Frustrating spins 1 on a square antiprism

All 8 sites have spin s = 1. H = Σ J Sᵢ·Sⱼ over 16 bonds:
J = 1 on 1–5, 1–6, 2–6, 2–7, 3–7, 3–8, 4–5, 4–8
J = x on 1–2, 1–4, 2–3, 3–4, 5–6, 5–8, 6–7, 7–8
As x rises from 0, bound the first point x* at which the ground state's total spin changes.

Bounds are rounded outwards (lower ones down, upper ones up), and the intercepts and slopes of the states' lines are rounded up.

Write H = A + xB. For x ≤ 0, Lieb–Mattis applies to the sublattices {1,2,3,4} and {5,6,7,8}, of spins 4×1 = 4 and 4×1 = 4, so S = 0. Let E be the lowest energy with S = 0, and F that of the other 8 sectors. Certified diagonalization (<0.1 s) gives, at x = 0:
S | multiplets | energy ≥ | slope ⟨B⟩ ≤
0 | 91 | −11.337 | 6.531
1 | 232 | −10.744 | 6.682
2 | 280 | −9.597 | 6.761
3 | 238 | −7.876 | 7.024
The 5 sectors left out have energy ≥ −5.639.

Split B into solvable pieces, with S(…) summing spins:
  S(1,3)·S(2,4) ≥ −2×(2 + 1) = −6; likewise S(5,7)·S(6,8)
So B ≥ −2×6 = −12. By Weyl, F ≥ −10.744 − 12x while E's state at x = 0 gives E ≤ −11.336 + 6.531x, so x* ≥ 0.592/18.531 ≥ 0.0319.

E and F are concave, so they lie above their chords and below their states' lines ⟨A⟩ + x⟨B⟩. The spin holds while one of E's lines is under F's chords, and has changed once one of F's lines is under E's chords.
x = 2: E ≥ −24.124 with line −0.262 − 11.93x, and F ≥ −22.135 (S = 1) with line −0.284 − 10.925x.
  −11.336 + 6.531x minus F's chord is −0.592 at 0 and 23.861 at 2, so x* ≥ 2×0.592/24.453 ≥ 0.048.
x = 1: E ≥ −12.297 with line −0.745 − 11.55x, and F ≥ −11.318 (S = 1) with line −0.783 − 10.533x.
  −11.336 + 6.531x minus F's chord is −0.592 at 0 and 6.513 at 1, so x* ≥ 1×0.592/7.105 ≥ 0.083.
x = 0.5: E ≥ −9.175 with line −9.5 + 0.653x, and F ≥ −8.408 (S = 1) with line −8.318 − 0.179x.
  [0, 0.5] is safe: at worst, where two of E's lines meet at 1.836/5.878, −9.296 < −9.285.
  −9.5 + 0.653x minus F's chord is −0.7655 at 0.5 and 2.471 at 1, so x* ≥ 0.5 + 0.5×0.7655/3.2365 ≥ 0.61.
x = 0.8: E ≥ −10.036 with line −1.323 − 10.89x, and F ≥ −9.259 (S = 1) with line −1.325 − 9.916x.
  [0.5, 0.8] is safe: at worst, where two of E's lines meet at 8.177/11.543, −9.037 < −9.000.
  [0.8, 1] is safe: at worst, at 0.8, −10.035 < −9.259.
  [1, 2] is safe: at worst, at 1, −12.295 < −11.318.

So S = 0 for every x up to 2, and x* is larger, if it exists. Classical spins start to cant near 0.293. Further diagonalization finds a ground state with S = 0 at x = 3, 5 and 10.